Weighted Anderson clusters for a spin-(½, ½, 1, 3/2) Heisenberg strip with four sites and one hexagon per cell

Each cell n ∈ ℤ has spins aₙ, bₙ, cₙ and dₙ of lengths ½, ½, 1 and 3/2 (ħ = 1), and

H = Σₙ [aₙ·bₙ + cₙ·aₙ₊₁ + aₙ·aₙ₊₁ + bₙ·dₙ + dₙ·cₙ₊₁].

Bound the ground-state energy per cell, e, by sharing each coupling among its copies in a finite cluster, equally and then optimally.

Gaps and percentage ranges come from the printed, rounded bounds, and the ranges are rounded outwards (lower ends down, upper ends up).

If the translates of K add up to H, then e is at least K's lowest level. All bounds are verified and rounded outwards. On the consecutive sites d₁, a₂, b₂, c₂, d₂, a₃ (written d₁…a₃), equal shares give

K = a₂·b₂ + c₂·a₃ + a₂·a₃ + b₂·d₂ + d₁·c₂.

The lowest sectors of K begin at −4.931 for total spin ½ (14 multiplets), −4.857 for 3/2 (21), −4.377 for 5/2 (19) and −2.351 for 7/2 (12). So e ≥ −4.931.

On c₁…a₃, equal shares give

K = a₂·b₂ + (1/2) (c₁·a₂ + c₂·a₃) + a₂·a₃ + b₂·d₂ + d₁·c₂.

The lowest sectors of K begin at −4.938 for total spin ½ (35 multiplets), −4.886 for 3/2 (54), −4.781 for 5/2 (52) and −3.825 for 7/2 (36). So e ≥ −4.938.

The lowest multiplet has ⟨c₁·a₂⟩ = −0.66 and ⟨c₂·a₃⟩ = −0.40. To first order, moving part of a positive coupling to a copy with a higher mean raises the level. Optimizing and rounding gives

K = a₂·b₂ + 0.25 c₁·a₂ + 0.75 c₂·a₃ + a₂·a₃ + b₂·d₂ + d₁·c₂.

The lowest sectors of K begin at −4.8994 for total spin ½, −4.855 for 3/2, −4.768 for 5/2 and −4.080 for 7/2. So e ≥ −4.900. This cluster's −4.899 in the table below uses the shares before rounding.

Matrix-product states of bond dimension χ give e ≤ −3.790 (χ = 2), −4.336 (χ = 4), −4.533 (χ = 8), −4.592 (χ = 16), −4.601 (χ = 32) and −4.602 (χ = 48). For 8 of the 12 clusters tried, picked by their results, the table has the lower bound with equal shares, that level's total spin, and the bound with optimized shares. A gap is the distance to −4.602 as a fraction of |e| ≈ 4.602.

cluster | spins | states | equal shares | total spin | gap | optimized | gap | time
d₁…a₃ | 6 | 384 | −4.931 | ½ | 7.1% | −4.931 | 7.1% | 0.01 s
c₁…a₃ | 7 | 1152 | −4.938 | ½ | 7.3% | −4.899 | 6.5% | 0.03 s
a₁…d₂ | 8 | 2304 | −5.137 | 0 | 12% | −5.111 | 11% | 0.05 s
b₁…a₃ | 8 | 2304 | −4.940 | 0 | 7.3% | −4.880 | 6.0% | 0.07 s
c₁…b₃ | 8 | 2304 | −5.018 | 0 | 9.0% | −4.895 | 6.4% | 0.06 s
d₁…c₃ | 8 | 2304 | −5.000 | 0 | 8.6% | −4.904 | 6.6% | 0.06 s
a₁…a₃ | 9 | 4608 | −4.804 | ½ | 4.4% | −4.746 | 3.1% | 0.2 s
d₁…a₄ | 10 | 18432 | −4.756 | 1 | 3.3% | −4.728 | 2.7% | 0.7 s

So −4.728 ≤ e ≤ −4.602. The lower bound comes from the row d₁…a₄, whose shares are listed below. The cluster a₁…d₂, which cuts c₀·a₁, a₀·a₁, d₀·c₁ on the left and c₂·a₃, a₂·a₃, d₂·c₃ on the right, leaves an optimized gap of 0.509, which is 1.8 times the 0.278 of b₁…a₃, which cuts a₁·b₁, a₁·a₂, d₀·c₁ on the left and a₃·b₃, a₃·a₄, d₂·c₃ on the right. On b₁…a₃ optimizing gains 0.060. With the rest kept equal, reweighting cₙ·aₙ₊₁ alone recovers 61% of the unrounded gain; bₙ·dₙ alone, 27% (separate gains need not add up).

On d₁…a₄, the rounded shares below, listed from left to right, prove e ≥ −4.728. At the optimum, some state of the lowest level gives all copies of a term one mean. The means are uncertified.

term | copies' means at equal shares | new shares | common mean at the optimum | trial state
aₙ·bₙ | −0.32, −0.21 | 0.54, 0.46 | −0.264 | −0.227
cₙ·aₙ₊₁ | −0.51, −0.68 | 0.41, 0.59 | −0.578 | −0.548
aₙ·aₙ₊₁ | −0.43, −0.35 | 0.44, 0.56 | −0.380 | −0.316
bₙ·dₙ | −1.13, −1.21 | 0.78, 0.22 | −1.168 | −1.175
dₙ·cₙ₊₁ | −2.40, −2.27 | 0.18, 0.82 | −2.338 | −2.337

The classical energy is −3.25, so fluctuations deepen it by 41.6 to 45.5%. Linear spin-wave theory gives −4.4703, above [−4.728, −4.602].

With coupling J on dₙ·cₙ₊₁, the cluster c₁…a₃ has these rounded best shares. The upper bounds use χ ≤ 16.

J | equal-share bound | shares of cₙ·aₙ₊₁ | e ≥ | e ≤
0.25 | −3.149 | 0.45, 0.55 | −3.148 | −2.944
0.5 | −3.728 | 0.3, 0.7 | −3.715 | −3.462
1.5 | −6.170 | 0.25, 0.75 | −6.115 | −5.778
2 | −7.410 | 0.1, 0.9 | −7.335 | −6.988